A moment hierarchy for spins 3/2 on a nonagonal antiprism

All 18 sites have spin s = 3/2. H = Σ J Sᵢ·Sⱼ over 36 bonds:
J = 1 on the path 1–2–…–9, the path 10–11–…–18, 1–9, 10–18
J = −1 on 1–10, 1–11, 2–11, 2–12, 3–12, 3–13, 4–13, 4–14, 5–14, 5–15, 6–15, 6–16, 7–16, 7–17, 8–17, 8–18, 9–10, 9–18
It has 6.9×10¹⁰ states and 36 site symmetries. Enclose its ground-state energy E₀.

Bounds are rounded outwards (lower ones down, upper ones up), and μ is rounded up. Gaps and percentages come from the printed bounds.

Luttinger–Tisza. The matrix J has det(x − J) = x³(x + 2)²(x − 4)(x³ − 3x − 1)²(x³ − 9x − 9)². Its lowest eigenvalue is about −2.2267 (2-fold), so J + μ ⪰ 0 for μ = 2.227. Then H + ½Σ μSᵢ² is a sum of squares, and E₀ ≥ −½Σ μ s(s+1) = −½(18×2.227×3.75) ≥ −75.162. With s² instead, unentangled states have ⟨H⟩ ≥ −45.097.

Or split H into solvable pieces and their symmetry images, and add up the minima. S(A) sums the spins on the sites A:
  0.5 S₁·S(2,9) ≥ −0.5×(3/2)×(3 + 1) = −3 [18 images]
  −S₁·S₁₀ ≥ −(3/2)×(3/2) = −2.25 [18 images]
Pairs in several pieces get their full J: 2×0.5 = 1 on 1–2 (and pairs equivalent by symmetry). So E₀ ≥ −18×3 − 18×2.25 = −94.5. Luttinger–Tisza's optimum would make 0.5 S₁·S(2,9) ≈ −3.52, below its minimum.

Matrix-product states of spin 0 keeping 10, 30, 100 and 300 multiplets (22 s) certify E₀ ≤ −51.270, −54.045, −54.570 and −54.624. From below, minimize ⟨H⟩ over moments that obey ⟨O†O⟩ ≥ 0 for O in a growing span of operators, and two commutator conditions that any ground state meets. Quadratics are Sᵢ·Sⱼ, Sᵢ×Sⱼ and the symmetric traceless tensors SᵢᵃSⱼᵇ (also with i = j). Gaps are relative to the best trial energy, −54.624:
  the identity and the 18 spins, which is Luttinger–Tisza with the best μ (9 moments, <0.1 s): E₀ ≥ −75.151, gap 38%
  + quadratics on the 36 bonds (103 moments, 0.2 s): E₀ ≥ −57.450, gap 5.2%
  + quadratics on 72 pairs within distance 2 (247 moments, 0.3 s): E₀ ≥ −57.049, gap 4.4%
  + quadratics on all 153 pairs (398 moments, 0.9 s): E₀ ≥ −56.284, gap 3.0%
  + ⟨[H, Sᵢ·Sⱼ×Sₖ]⟩ = 0 (398 moments, 1 s): E₀ ≥ −56.181, gap 2.9%
  + ⟨[O†, [H, O]]⟩ ≥ 0 (398 moments, 3 s): E₀ ≥ −55.881, gap 2.3%
  + Sᵢ(Sⱼ·Sₖ) and Sᵢ·Sⱼ×Sₖ on connected sites (1651 moments, 11 s): E₀ ≥ −55.162, gap 0.98%
So −3.0646 ≤ E₀/18 ≤ −3.0346. Entanglement gains at least −45.097 + 54.624 = 9.527, and the enclosure's width, 0.538, is 5.6% of that.

The quadratics gain 18.867 in reaching −56.284. That bound falls to −57.900 (9% of the gain lost) without Sᵢ·Sⱼ, falls to −68.319 (64% of the gain lost) without Sᵢ×Sⱼ and falls to −56.303 (under 1% of the gain lost) without the tensors.

Uncertified mean ⟨Sᵢ·Sⱼ⟩ in the last relaxation (trial state in brackets), for 135 of the 153 pairs:
  distance 1: −2.67 (−2.66) on 18 pairs like 1–2, 0.39 (0.38) on 18 pairs like 1–10
  distance 2: 1.52 (1.51) on 18 pairs like 1–3, −1.10 (−1.08) on 18 pairs like 1–12
  distance 3: −0.91 (−0.90) on 18 pairs like 1–4, 1.40 (1.38) on 18 pairs like 1–13
  distance 4: 0.28 (0.29) on 18 pairs like 1–5
  distance 5: 1.64 (1.65) on 9 pairs like 1–15
The pieces' gap of 73% arises as the trial state's unrounded correlations give 0.5 S₁·S(2,9) ≈ −2.66 against −3 and −S₁·S₁₀ ≈ −0.4 against −2.25.

With ⟨H⟩ at most the trial energy, quadratics and commutators certify that in any ground state ⟨Sᵢ·Sⱼ⟩, averaged over the 18 pairs like 1–10, is in [0.27, 0.64], out of [−3.75, 2.25]. Likewise S(S+1) ≤ 19, so the total spin is at most 3.